The scattering length of the potential 1/(1 + r²)³ in the s wave, bounded by its Born series

In the continuum in three dimensions, H = −∇² + g v(r) (ħ = 1, mass ½), with v(r) = 1/(1 + r²)³. At zero energy and ℓ = 0 the radial function R approaches 1 − a/r. How tightly do N Born terms confine a at g = −4.5 and g = 15, and what changes with ℓ = 1?

Bounds are rounded outwards (lower ones down, upper ones up), as is the limit on the eigenvalues x, but coefficients in formulas go to the nearest. Percentages, except shares of μ, come from the printed numbers.

In the Born series a = m₀g − m₁g² + m₂g³ − …, each order inserts v and the zero-energy Green function 1/max(r, s) once more. Piecewise Taylor polynomials enclose these nested integrals in 1.0 s:

m₀ = ∫ r² v dr = π/16 ≈ 0.1963495
m₁ ≈ 0.03067962, m₂ ≈ 0.005332836, m₃ ≈ 0.0009386469, m₄ ≈ 0.0001655342, m₅ ≈ 0.00002920210, m₆ ≈ 5.151867×10⁻⁶

These are moments of a positive measure μ on the eigenvalues x of the Birman–Schwinger kernel K = √v (−∇²)⁻¹ √v, and a = ∫ g dμ/(1 + gx). Here Tr K = 1/4 = 0.25 and Tr K² ≈ 0.032326, which exceeds each x², so 0 < x < 1/5.5. For g > −5.5, Jensen's inequality for dμ shows that 0.196350g/(1 + 0.156250g) is below a for repulsion and above it for attraction. For x dμ it gives a ≤ 0.196350g − 0.0306796g²/(1 + 0.173823g). For (1 − 5.5x)dμ, whose mean is (m₁ − 5.5m₂)/(m₀ − 5.5m₁) ≈ 0.0488567, it gives a ≥ 0.0377576g/(1 + 0.0488567g) + 0.158592g/(1 + 2g/11). With m₀m₂ − m₁² ≈ 0.00010586, m₀m₃ − m₁m₂ ≈ 0.000020694 and m₁m₃ − m₂² ≈ 3.5818×10⁻⁷, the two-point Gauss rule sharpens the first formula to (0.196350g + 0.00770238g²)/(1 + 0.195478g + 0.00338351g²). Decimals are shown rounded, while these formulas, the Born sums and the bounds use unrounded ones. The tables use such rules for N moments, fixing nodes at the ends of the range as needed (Radau, Lobatto), and gaps are relative to a as found by direct integration.

At g = −4.5 the sector has no bound state, since 4.5 < 5.5:
N | Born sum | lower | upper | gap
1 | −0.8836 | −4.86 | −0.88 | 103%
2 | −1.505 | −4.31 | −2.97 | 35%
3 | −1.991 | −4.15 | −3.73 | 11%
4 | −2.376 | −4.02 | −3.8524 | 4.3%
5 | −2.681 | −3.877 | −3.85750 | 0.51%
6 | −2.924 | −3.85859 | −3.8577109 | 0.023%
7 | −3.116 | −3.857735 | −3.857715238 | 0.00051%
Direct integration (uncertified) gives −3.857715330, so the four-term sum misses by 38% and the Gauss rule by 0.14%.

At g = 15 the series diverges, its radius being below m₀/m₁ ≈ 6.400:
N | Born sum | lower | upper | gap
1 | 2.945 | 0.790 | 2.95 | 216%
2 | −3.958 | 0.880 | 1.094 | 21%
3 | 14.04 | 0.965 | 1.032 | 6.7%
4 | −33.48 | 0.9967 | 1.017 | 2.0%
5 | 92.22 | 0.9976 | 0.99971 | 0.21%
6 | −240.4 | 0.999402 | 0.99962 | 0.022%
7 | 639.8 | 0.999407 | 0.99941932 | 0.0012%
Direct integration (uncertified) gives 0.99941834, so the upper bound has 87% of the slack at N = 4.

With ℓ = 1, R approaches r − a/r²:
m₀ = ∫ r⁴ v dr/3 = π/16 ≈ 0.1963495
m₁ ≈ 0.002045308, m₂ ≈ 0.00006016051, m₃ ≈ 2.074828×10⁻⁶
Now Tr K = 1/12 ≈ 0.083333 and Tr K² ≈ 0.0016787, so 0 < x < 1/24. For g > −24, 0.163266g/(1 + 0.00408425g) + 0.0330837g/(1 + g/24) ≤ a ≤ 0.196350g − 0.00204531g²/(1 + 0.0294139g). At g = −4.5 that is −0.93169 ≤ a ≤ −0.93130, around the integrated −0.9314888, a gap of 0.042% instead of 11%. The Gauss rule (0.196350g + 0.00527275g²)/(1 + 0.0372706g + 0.0000818402g²) gives a ≤ −0.9314818. Numerically, the largest x is 1/27.05 instead of 1/5.668, and its share of μ 20% instead of 87%.